A moment bootstrap for the attractive Hubbard model on the star lattice at n = 3/4

Spin-½ electrons move on an infinite two-dimensional lattice with sites A, B, C, D, E and F in each cell. Each cell's bonds, with the far end's cell offset in brackets, are of two types:
  α (in triangles): A–B, A–C, B–C, D–E, D–F, E–F, with t = 1
  β (between triangles): A–D, E–B(1,0), F–C(0,1), with t = 1.5
Each site has three bonds.

  H = −Σ_bonds t T_ij + Σ_sites U d_i,

with T_ij = Σ_σ (c†_iσ c_jσ + h.c.), n_i = n_i↑ + n_i↓ and d_i = n_i↑ n_i↓. Here U = −8. There are n = 3/4 electrons per site, or 9/2 per cell, and e is the ground-state energy per site. Which families of operators raise the lower bound on e most?

Bounds on e are rounded outwards (lower ones down, upper ones up). Gaps and percentages come from the rounded bounds.

For any operators O_a, the matrix ⟨O_a† O_b⟩ is positive semidefinite. The expectation values (moments) of a ground state averaged over the symmetries of H obey this. So the least energy of all symmetric moments that do, and that have the given density, is a lower bound, which a sum of squares certifies. Sites are named by position, so B10 is site B of cell (1,0). The equation of motion
  [c↑(A00), H] = −8 n↓(A00) c↑(A00) − [c↑(B00) + c↑(C00)] − 1.5 c↑(D00)
suggests which O to try.

Positive density matrices on single bonds, kept throughout, give e ≥ −4.5234. At that optimum the amplitudes g = ⟨c†_i↑ c_j↑⟩ around a site have Σg² = 3 × 0.3256² ≈ 0.318, above Pauli's limit ⟨n↑⟩(1 − ⟨n↑⟩) = 0.375 × 0.625 ≈ 0.234. Operators are taken from windows: those of radius 0 to 3, counted in bonds, around the sites A00 D00 hold 2, 6, 10 and 18 sites. Taking as O every c_i and c†_i in the largest window gives −4.3534. That optimum has Σg² = 3 × 0.2458² ≈ 0.181. The site is empty, spin up, spin down or doubly occupied with probabilities 0.579, 0.046, 0.046 and 0.329, for which Cauchy–Schwarz allows 0.046(√0.579 + √0.329)² ≈ 0.082, so no state has these moments. Adding b_iσ = (2n_i,−σ − 1)c_iσ gives −3.7451. With windows of radius 0, 1, 2 and 3 this bound is −4.5234, −3.7903, −3.7488 and −3.7451.

Upper bounds come from trial states. Uncorrelated sites, filled at random so as to minimize just the on-site terms, have energy −3. A BCS state (on-site pair amplitudes up to 0.42) gives e ≤ −3.4896. Separate strips holding 8/9 of the bonds, in matrix-product states of bond dimension 120, give e ≤ −3.5498. A gap is the distance from a lower bound to −3.5498, relative to the energy −3 + 3.5498 = 0.5498 gained over the uncorrelated sites.

Each round now tries every remaining family and keeps the best. One-site operators fill the window of radius 2, and the others that of radius 1, which has 7 bonds. Here a pair i, j is a bond; a triple i, j, k is any three connected sites; l is two bonds from i; ñ_i = n_i − 1; S is the spin. Adjoints and all spin components are included. The 3-site ρ is the density matrix of the sites A00 B00 C00 and A00 B00 D00. A ground state also has ⟨[H, O]⟩ = 0, which is tried for number-conserving O of low degree whose equation needs no new moments. Each entry is the rise of the rounded lower bound, in percent of the distance 0.1953 from −3.7451 to the upper bound, and 0 stands for anything under 0.05.
family | new moments at first | round 1 | round 2 | round 3 | round 4 | round 5 | round 6
{n_i, n_i², S_i, c†_i c_j} | 90 | 0 | 0.1 | 0 | 0.1 | 0 | 0
{c_i c_i, c_i c_j} | 32 | 0 | 0 | 0 | 0 | 0 | 0
ñ_i c_j | 92 | 20.1 | kept | kept | kept | kept | kept
S_i c_j | 106 | 15.2 | 6.7 | 3.0 | kept | kept | kept
c†_i c_j c_j | 92 | 13.3 | 17.9 | kept | kept | kept | kept
S_i S_j | 17 | 0 | 0 | 0 | 0 | 0 | 0
S_i b_j | 106 | 9.2 | 3.0 | 0.2 | 1.6 | 1.1 | 1.3
ñ_i ñ_j c_k | 243 | 0 | 6.2 | 2.3 | 1.6 | 1.2 | kept
c_i c_j c_k | 47 | 0 | 0 | 0.1 | 0.1 | 0 | 0
c†_i c_l | 14 | 0 | 0 | 0 | 0 | 0 | 0
c_i c_l | 8 | 0 | 0 | 0 | 0 | 0 | 0
S_i S_l | 9 | 0 | 0 | 0 | 0 | 0 | 0
3-site ρ | 94 | 2.6 | 3.6 | 1.5 | 3.0 | kept | kept
⟨[H, O]⟩ = 0 | 0 | 0 | 0.2 | 0.2 | 1.5 | 0.7 | 0.8
Once ñ_i c_j is in, the gain from ñ_i ñ_j c_k grows from 0% to 6.2%. Most of what S_i b_j offered in round 1 is also supplied by ñ_i c_j.

In the ladder each row adds to those above it. The last columns are some uncertified means at one optimum. Sums and limits use their unrounded values.
added | moments | largest matrix | seconds for this solve alone | lower bound | gap | d_i | T_ij on α | T_ij on β | S_i·S_j on α | S_i·S_j on β | Σg² | its Cauchy–Schwarz limit
bonds only | 18 | 4 | <0.1 | −4.5234 | 177% | 0.281 | 1.302 | 1.302 | −0.142 | −0.142 | 0.318 | 0.150
c_i | 37 | 18 | <0.1 | −4.3534 | 146% | 0.329 | 0.983 | 0.983 | −0.069 | −0.069 | 0.181 | 0.082
b_i | 83 | 36 | <0.1 | −3.7451 | 36% | 0.309 | 0.627 | 0.858 | −0.038 | −0.052 | 0.095 | 0.112
ñ_i c_j | 175 | 50 | 0.1 | −3.7059 | 28% | 0.308 | 0.631 | 0.818 | −0.036 | −0.048 | 0.092 | 0.114
c†_i c_j c_j | 289 | 64 | 0.2 | −3.6710 | 22% | 0.308 | 0.596 | 0.809 | −0.030 | −0.045 | 0.085 | 0.113
S_i c_j | 439 | 78 | 0.4 | −3.6652 | 21% | 0.309 | 0.587 | 0.810 | −0.022 | −0.046 | 0.084 | 0.112
3-site ρ | 485 | 78 | 0.6 | −3.6594 | 20% | 0.309 | 0.582 | 0.812 | −0.023 | −0.046 | 0.084 | 0.113
ñ_i ñ_j c_k | 750 | 96 | 1 | −3.6570 | 19% | 0.308 | 0.584 | 0.812 | −0.023 | −0.047 | 0.084 | 0.114
S_i b_j | 939 | 110 | 2 | −3.6544 | 19% | 0.308 | 0.584 | 0.810 | −0.023 | −0.046 | 0.084 | 0.114
all the others at once | 1128 | 110 | 3 | −3.6532 | 19% | 0.306 | 0.592 | 0.819 | −0.024 | −0.047 | 0.086 | 0.117
A spin with three neighbours has Σ_j S_i·S_j ≥ −1.25. In the row 'c_i', a site holds a spin with probability 0.092, which allows −0.115, yet the sum is −0.207. The later rows respect this to 0.01.

From the bound −3.6544 after round 6, leaving out c_i costs 0.0769; b_i costs 0.0651; ñ_i c_j costs 0.0156; c†_i c_j c_j costs 0.0143; S_i c_j costs 0.0060; 3-site ρ costs 0.0039; ñ_i ñ_j c_k costs 0.0028; S_i b_j costs 0.0026.

The gap 0.1034 of the best bound splits among the terms of H by the difference of their uncertified means:
term | coefficient per site | mean in the bound | in the best trial state | part of the gap
d_i | −8 | 0.3059 | 0.3174 | −0.092
T_ij on α bonds | −1 | 0.5919 | 0.4083 | 0.184
T_ij on β bonds | −0.75 | 0.8187 | 0.8035 | 0.011

Result: −3.6532 ≤ e ≤ −3.5498, a gap of 19%. The best mean-field energy found, −3.4896, is too high by 0.0602 to 0.1636.